A lower bound on the ¹S energy of Rh³⁷⁺ from three moments of the distance between electrons

In Rh³⁷⁺, N = 8 electrons move around a fixed nucleus of charge Z = 45. In atomic units their nonrelativistic Hamiltonian is H = Σ h_i + Σ 1/r_ij, with h = −½∇² − Z/r and the second sum over the 28 pairs. We bound E, the lowest energy with total spin S = 0, orbital angular momentum L = 0 and even parity, in the continuum and not just in a basis set. H conserves those and the z components of S and L, so we fix them all. States and levels of H always mean those of this sector. Working is shown rounded, but the final bounds have been verified in interval arithmetic from the exact integrals. Bounds on E are rounded outwards, and the windows between them come from the printed numbers. Some other working uses unrounded values, so its last digits may not match, and a number printed as zero may only be small.

Shells and pairs
The levels of h are −Z²/2n², which is −1012.5 for the K shell (1s) and −253.125 for the L shell (2s and 2p). Call everything orthogonal to them external, or X. There h ≥ −Z²/18 = −112.5. The lowest occupation of the shells is K²L⁶, with a one-electron energy of −(7/4)Z² = −3543.75. It has two ¹S terms, from the configurations A = 1s² 2s² 2p⁴ and B = 1s² 2p⁶.

The mean of any function of r₁₂ in a pair state is a combination of the direct and exchange radial integrals F^k and G^k of its k-th Legendre component. For Z = 1 these are:
integral | r₁₂ | 1/r₁₂ | 1/r₁₂²
F⁰(1s,1s) | 35/16 | 5/8 | 2/3
F⁰(1s,2s) | 1007/162 | 17/81 | 0.09007
G⁰(1s,2s) | −896/19683 | 16/729 | 512/10935
F⁰(1s,2p) | 2549/486 | 59/243 | 0.08833
G¹(1s,2p) | −896/2187 | 112/2187 | 256/3645
F⁰(2s,2s) | 2167/256 | 77/512 | 4/105
F⁰(2s,2p) | 2001/256 | 83/512 | 17/420
G¹(2s,2p) | −837/256 | 45/512 | 3/56
F⁰(2p,2p) | 1815/256 | 93/512 | 11/210
F²(2p,2p) | −165/256 | 45/512 | 2/21

They scale as 1/Z, Z and Z². Here are the pair states at Z = 45, with the mean number of pairs that the ¹S terms have in each.
pair | number in A | number in B | integrals | ⟨r₁₂⟩ | ⟨1/r₁₂⟩ | ⟨1/r₁₂²⟩
1s² ¹S | 1 | 1 | F⁰ | 0.04861 | 28.12 | 1350
1s2s ¹S | 1 | 0 | F⁰ + G⁰ | 0.1371 | 10.43 | 277.2
1s2s ³S | 3 | 0 | F⁰ − G⁰ | 0.1391 | 8.457 | 87.57
1s2p ¹P° | 2 | 3 | F⁰ + (1/3)G¹ | 0.1135 | 11.69 | 226.3
1s2p ³P° | 6 | 9 | F⁰ − (1/3)G¹ | 0.1196 | 10.16 | 131.5
2s² ¹S | 1 | 0 | F⁰ | 0.1881 | 6.768 | 77.14
2s2p ¹P° | 2 | 0 | F⁰ + (1/3)G¹ | 0.1495 | 8.613 | 118.1
2s2p ³P° | 6 | 0 | F⁰ − (1/3)G¹ | 0.1979 | 5.977 | 45.80
2p² ¹S | 4/3 | 1 | F⁰ + (2/5)F² | 0.1518 | 9.756 | 183.2
2p² ³P | 3 | 9 | F⁰ − (1/5)F² | 0.1604 | 7.383 | 67.50
2p² ¹D | 5/3 | 5 | F⁰ + (1/25)F² | 0.1570 | 8.332 | 113.8
The pairs 2s² ¹S and 2p² ¹S have the same symmetry. The element between them, −G¹(2s,2p)/√3, is 0.04195 for r₁₂, −2.283 for 1/r₁₂ and −62.63 for 1/r₁₂². That is all that connects A and B.

The upper bound
Summed over the pairs, the repulsion is 28.12 + 10.43 + 3·8.457 + 2·11.69 + 6·10.16 + 6.768 + 2·8.613 + 6·5.977 + (4/3)·9.756 + 3·7.383 + (5/3)·8.332 = 257.2 in A, likewise 272.5 in B, and −2.3 between them. The lower eigenvalue of that matrix is 256.8, so the hydrogenic state has the energy −3286.9. With Z − q in place of Z in its orbitals, it has −(7/4)(Z² − q²) + 5.707(Z − q). That is least at q = 1.63, and gives E ≤ −3291.5. Hydrogenic orbitals with the separate charges 44.6 for 1s, 43.1 for 2s and 41.7 for 2p, made orthogonal in order of n, give E ≤ −3293.8 from A alone.

A first lower bound
Bazley's inequality says that 1/r₁₂ ≥ Π(Π r₁₂ Π)⁻¹Π for any projector Π on pair states. For each pair we may choose Π according to where the other electrons are, since that commutes with everything that acts on the pair. Take Π to project on the KK, KL or LL pair states, whichever makes the number of K electrons 2. The resulting Hamiltonian conserves the occupation of the shells. With two K electrons, each pair within the K and L shells keeps a repulsion of 1/⟨r₁₂⟩. The exception is 2s² ¹S with 2p² ¹S, whose 2 × 2 matrix has to be inverted. That gives them 5.665 and 7.019, with −1.565 between them. All other pairs keep nothing.

In K²L⁶ the repulsion kept is 20.57 + 7.293 + 3·7.187 + 2·8.809 + 6·8.362 + 5.665 + 2·6.690 + 6·5.053 + (4/3)·7.019 + 3·6.234 + (5/3)·6.370 = 205.3 in A, likewise 217.2 in B, and −1.6 between them. The lower eigenvalue of that matrix is 205.1, which gives an energy of −3338.7. In K²L⁵X, the K and L electrons must have spin 1/2. Of such terms, 1s² 2s² 2p³ ²D° keeps the least repulsion, 20.57 + 7.293 + 3·7.187 + (3/2)·8.809 + (9/2)·8.362 + 5.665 + (3/2)·6.690 + (9/2)·5.053 + (3/2)·6.234 + (3/2)·6.370 = 157.6. In the same way, each other occupation that occurs in the sector has a floor under its energy.
occupation | one-electron energy ≥ | lowest term | repulsion kept | floor
K²L⁵X | −3403.1 | 1s² 2s² 2p³ ²D° | 157.6 | −3245.5
K²L⁴X² | −3262.5 | 1s² 2s² 2p² with 1s² 2p⁴ ³P | 117.0 | −3145.5
KL⁷ | −2784.4 | – | 0 | −2784.4
KL⁶X | −2643.8 | – | 0 | −2643.8
KL⁵X² | −2503.1 | – | 0 | −2503.1
L⁸ | −2025.0 | – | 0 | −2025.0
L⁷X | −1884.4 | – | 0 | −1884.4
L⁶X² | −1743.8 | – | 0 | −1743.8
Of the remaining occupations that symmetry doesn't rule out, K²L³X³ has the lowest floor, −3039.1.
Every floor is higher, so E ≥ −3338.7.

Spending the spare energy
The other occupations have energy to spare, and we can trade it for more repulsion in the lowest one. Write V = 1/r₁₂, W = Π(Π r₁₂ Π)⁻¹Π and Q = 1 − Π. Bazley's inequality loses Δ = ΠVΠ − W. For any operator Y, expanding (1 − r₁₂Y)†V(1 − r₁₂Y) ≥ 0 gives V ≥ Y + Y† − Y†r₁₂Y. With Y = (1 − τ)W + τVΠ, that is V ≥ ΠVΠ − (1 − τ)²Δ + τ(QVΠ + ΠVQ). The last term takes the pair out of Π, and we remove it by completing a square with any κ > 0:
V ≥ ΠVΠ − (1 − τ)²Δ − τ²σ²/κ − κQ, where σ² = ΠV²Π − (ΠVΠ)².
The best τ is Δκ/(Δκ + σ²), which recovers τΔ. In return, a pair that is outside Π now attracts with strength κ. We use this only where the other electrons' shells are those of K²L⁶ less a pair in Π, with its own κ and τ for KK, KL and LL pairs, and keep Bazley's inequality elsewhere.

For example, 1s2p ³P° has Δ = 10.16 − 1/0.1196 = 1.80 and σ² = 131.5 − 10.16² = 28.3. For small κ a class of pairs recovers about κΔ²/σ². Summed over the pairs:
pairs | Δ | σ² | Δ²/σ² in A
KK | 7.55 | 559 | 0.10
KL | 23.5 in A, 24.8 in B | 565 in A, 523 in B | 0.98
LL | 20.9 in A, 22.9 in B, −0.718 between | 398 in A, 422 in B, −24.9 between | 1.1

Each other occupation pays for every pair whose removal leaves the same shells as removing a pair from K²L⁶. Its spare energy, the height of its floor above −3338.7, has to cover both that payment and the gain in the bound.
occupation | spare energy | payment
K²L⁵X | 93.2 | 2κ_KL + 5κ_LL
K²L⁴X² | 193.2 | κ_LL
KL⁷ | 554.3 | 7κ_KK + 21κ_KL
KL⁶X | 694.9 | κ_KK + 6κ_KL
KL⁵X² | 835.6 | κ_KL
L⁸ | 1314 | 28κ_KK
L⁷X | 1454 | 7κ_KK
L⁶X² | 1595 | κ_KK

The occupation with the least to spare for each payment is K²L⁵X. A unit of its spare energy buys at first 0.98/2 = 0.49 from KL pairs or 1.1/5 = 0.22 from LL pairs. It pays nothing for KK pairs, so only the other occupations limit κ_KK. We optimize the prices in several forms, to two digits, and note which occupation has the least left over.
form | κ_KK | κ_KL | κ_LL | least left over | gain
all equal | 11 | 11 | 11 | K²L⁵X | 16.0
only KK pairs | 46 | 0 | 0 | L⁸ | 2.9
only KK and KL pairs | 7.6 | 23 | 0 | KL⁷ | 12.2
only KK and LL pairs | 46 | 0 | 16 | K²L⁵X | 12.4
all free | 30 | 15 | 8.8 | K²L⁵X | 17.8

The proof
KK pairs: σ²/κ is 559/30 = 18.6, so take τ = 0.29 ≈ 7.55/(7.55 + 18.6). The loss is 0.71²·7.55 + 0.29²·18.6 = 5.37.
KL pairs: σ²/κ is 565/15 = 37.7, so take τ = 0.38 ≈ 23.5/(23.5 + 37.7). The loss is 0.62²·23.5 + 0.38²·37.7 = 14.5 in A, 14.6 in B.
LL pairs: σ²/κ is 398/8.8 = 45.2, so take τ = 0.32 ≈ 20.9/(20.9 + 45.2). The loss is 0.68²·20.9 + 0.32²·45.2 = 14.3 in A, 15.5 in B, −0.622 between.
So K²L⁶ keeps a repulsion of 223.0 in A, 237.1 in B and −1.7 between them, with the lower eigenvalue 222.8, for an energy of −3320.9. After paying, the lowest other floors are −3245.5 − 2·15 − 5·8.8 = −3319.5 for K²L⁵X, −2784.4 − 7·30 − 21·15 = −3309.4 for KL⁷ and −3145.5 − 8.8 = −3154.3 for K²L⁴X².

Result
−3321.0 ≤ E ≤ −3293.8. The window of 27.2 is 11% of the hydrogenic state's repulsion, where Bazley's inequality alone left 44.9.